Extended Bose–Hubbard model on the breathing pyrochlore lattice at fixed chemical potential: moment bootstrap

Each site of the infinite breathing pyrochlore lattice (up and down tetrahedra share corners) holds any number of bosons, n = b†b. A site has 3 up bonds and 3 down bonds.
H = −Σ_up (b_i†b_j + h.c.) − ½ Σ_down (b_i†b_j + h.c.) + Σ_up n_i n_j + ½ Σ_down n_i n_j + 3 Σ n_i(n_i − 1) − (9/2) Σ n_i.
Bound e, the lowest energy per site over all particle numbers.

Bounds and proved ranges are rounded outwards (lower ends down, upper ends up). Gaps come from the rounded bounds.

For a first lower bound, dropping (b_i − b_j)†(b_i − b_j) ≥ 0 and n_i n_j ≥ 0 from every bond leaves 3n(n − 1) − 9n on each site. For n = 0, 1, 2, … this convex function starts 0, −9, −12, −9, 0, so e ≥ −12.

Trial states give the upper bounds −4.653 from a mean-field product with ⟨n⟩ = 1.00 and |⟨b⟩| = 0.94; −4.831 from a product of clusters of 4 sites.

The bootstrap works with the moments of a large periodic lattice's ground state, which stays a ground state when averaged over the space group, complex conjugation and the global phase. Let 1 be a neighbour of site 0 across an up bond and 2 be a neighbour across a down bond, and average over the choices. Then
e = −(9/2)⟨n⟩ + 3⟨b†²b²⟩ − 3⟨b₀†b₁⟩ − (3/2)⟨b₀†b₂⟩ + (3/2)⟨n₀n₁⟩ + ¾⟨n₀n₂⟩.
Minimizing this under constraints that the ground state obeys gives a lower bound. For any operators O, the matrix ⟨O†O′⟩ is positive (positivity), and ⟨[H, O]⟩ = 0 (stationarity). As no O can lower the energy, the matrix G(O, O′) = ½⟨O†[H, O′] + O′†[H, O]⟩ is positive too (stability). For example,
G(b, b) = (9/2)⟨n⟩ − 6⟨b†²b²⟩ + 3⟨b₀†b₁⟩ + (3/2)⟨b₀†b₂⟩ − 3⟨n₀n₁⟩ − (3/2)⟨n₀n₂⟩
G(b†, b†) = −9/2 + 12⟨n⟩ + 6⟨b†²b²⟩ − 3⟨b₀†b₁⟩ − (3/2)⟨b₀†b₂⟩ + 3⟨n₀n₁⟩ + (3/2)⟨n₀n₂⟩
G(n, n) = 3⟨b₀†b₁⟩ + (3/2)⟨b₀†b₂⟩
G(b², b²) = 3⟨b†²b²⟩ − 12⟨b†³b³⟩ + 6⟨b₀†²b₀b₁⟩ + 3⟨b₀†²b₀b₂⟩ − 6⟨b₀†²b₁†b₀²b₁⟩ − 3⟨b₀†²b₂†b₀²b₂⟩
G(b†b², b†b²) = −(3/2)⟨b†²b²⟩ − (27/2)⟨b†³b³⟩ − 6⟨b†⁴b⁴⟩ + 6⟨b₀†²b₀b₁⟩ + 3⟨b₀†²b₀b₂⟩ − 3⟨b₀†²b₁†b₀²b₁⟩ − (3/2)⟨b₀†²b₂†b₀²b₂⟩ + 3⟨b₀†³b₀²b₁⟩ + (3/2)⟨b₀†³b₀²b₂⟩ − 3⟨b₀†³b₁†b₀³b₁⟩ − (3/2)⟨b₀†³b₂†b₀³b₂⟩
G(b†², b†²) = −6 + 78⟨n⟩ + 69⟨b†²b²⟩ + 12⟨b†³b³⟩ − 12⟨b₀†b₁⟩ − 6⟨b₀†b₂⟩ + 24⟨n₀n₁⟩ + 12⟨n₀n₂⟩ − 6⟨b₀†²b₀b₁⟩ − 3⟨b₀†²b₀b₂⟩ + 6⟨b₀†²b₁†b₀²b₁⟩ + 3⟨b₀†²b₂†b₀²b₂⟩
G(b, b†b²) = −(3/2)⟨b†²b²⟩ − 6⟨b†³b³⟩ + 3⟨b₀†²b₀b₁⟩ + (3/2)⟨b₀†²b₀b₂⟩ − 3⟨b₀†²b₁†b₀²b₁⟩ − (3/2)⟨b₀†²b₂†b₀²b₂⟩

The first rung is positivity for the operators 1, b₀², b₀³, and b, b† and n on site 0 and its 6 neighbours. Later rungs add stationarity and stability, which grow with the moments in use, and these groups of operators with their adjoints (not counting any that the first rung has):
hops (12 operators): b_i†b_j, n_j on bonds at site 0
far (36 operators): b within two steps
cubics (62 operators): b_i, n_i b_i, n_i b_j, b_i†b_j² on the hops' bonds
pairs (25 operators): b_i², b_i b_j there
quartics (37 operators): b_i†²b_i², b_i†²b_i b_j, n_i n_j there
integers: ⟨O†(n₀ − m)(n₀ − m − 1)O′⟩ is positive, for m = 0…3 and O of degree 2 or less
Each dual certificate is checked in interval arithmetic. Its residual is controlled by a priori bounds ⟨b†ᵏbᵏ⟩ ≤ 2.5, 3.8, 4.6, 5.6, … for k = 1, 2, …, which follow from G(bᵏ, bᵏ) ≥ 0.

Each row keeps the earlier constraints. Where there was a choice, the first column shows the gap that each candidate would leave, and the best was taken. Gaps to −4.831 are relative to the size of the best trial state's hopping energy, which is 4.06.
gap if added | added | moments | largest matrix | e ≥ | gap | seconds (other candidates excluded)
– | first rung | 11 | 8 | −6.858 | 50% | 0.02
– | stationarity and stability | 48 | 8 | −6.858 | 50% | 0.03
hops 11%, far 50%, cubics 14%, pairs 50%, quartics 47%, integers 47% | hops | 196 | 20 | −5.258 | 11% | 0.09
far 11%, cubics 7.3%, pairs 8.0%, quartics 6.5%, integers 10% | quartics | 423 | 57 | −5.093 | 6.5% | 0.4
far 6.5%, cubics 5.8%, pairs 6.3%, integers 6.4% | cubics | 1266 | 57 | −5.067 | 5.8% | 4
far 4.6%, pairs 5.7%, integers 5.8% | far | 2334 | 57 | −5.019 | 4.6% | 17
pairs 4.6%, integers 4.6% | integers | 2334 | 57 | −5.017 | 4.6% | 16
– | pairs | 2340 | 57 | −5.015 | 4.5% | 18
The last rung has 132 stationarity equations. Its gap is 8.0% without stability, 6.5% without hops, 6.1% without cubics, 5.7% without far, 5.6% without quartics, 4.6% without integers, 4.6% without pairs and still 4.5% without stationarity.

Some optimal moments of the first and last rungs follow. They are uncertified, and quantities at an optimum use their unrounded values. Extremizing a moment on the last rung, with the energy held below the best trial state's, proves a range for it. A dash marks a first-rung moment that isn't in e, or a range that wasn't calculated.
moment | first rung | last rung | proved range
⟨n⟩ | 1.14 | 1.02 | 0.93 to 1.10
⟨b†²b²⟩ | 0.16 | 0.53 | 0.39 to 0.66
⟨b₀†b₁⟩ | 1.14 | 0.94 | 0.81 to 1.01
⟨b₀†b₂⟩ | 1.143 | 0.895 | –
⟨n₀n₁⟩ | 1.306 | 0.940 | –
⟨b†³b³⟩ | – | 0.141 | –
At the last optimum, G(b, b†b²)² ≤ G(b, b) G(b†b², b†b²) reads 0.617² ≤ 1.27 × 1.79. The bounds leave open whether the density is exactly 1. In all, −5.015 ≤ e ≤ −4.831. Fitted to the last rung's moments, the operator A ≈ b₀ + 0.44n₀b₀ − 0.35 Σ_up b_j − 0.14 Σ_down b_j + 0.029n₀ Σ_up b_j + 0.021n₀ Σ_down b_j − 0.059 Σ_up n_j b_j + 0.059 Σ_down n_j b_j has ⟨A†A⟩ = 0.00029 before rounding, against 1.0 for its first term alone, so its square is a nearly tight constraint.

With stationarity, stability, hops, quartics and cubics added, at other chemical potentials:
coefficient of Σ n | e ≥ | trial state's e | ⟨n⟩
−3/2 | −2.45 | −2.25 | 0.59 to 0.81
−3 | −3.65 | −3.42 | 0.75 to 0.96
−6 | −6.72 | −6.46 | 1.05 to 1.26
−15/2 | −8.59 | −8.31 | 1.20 to 1.41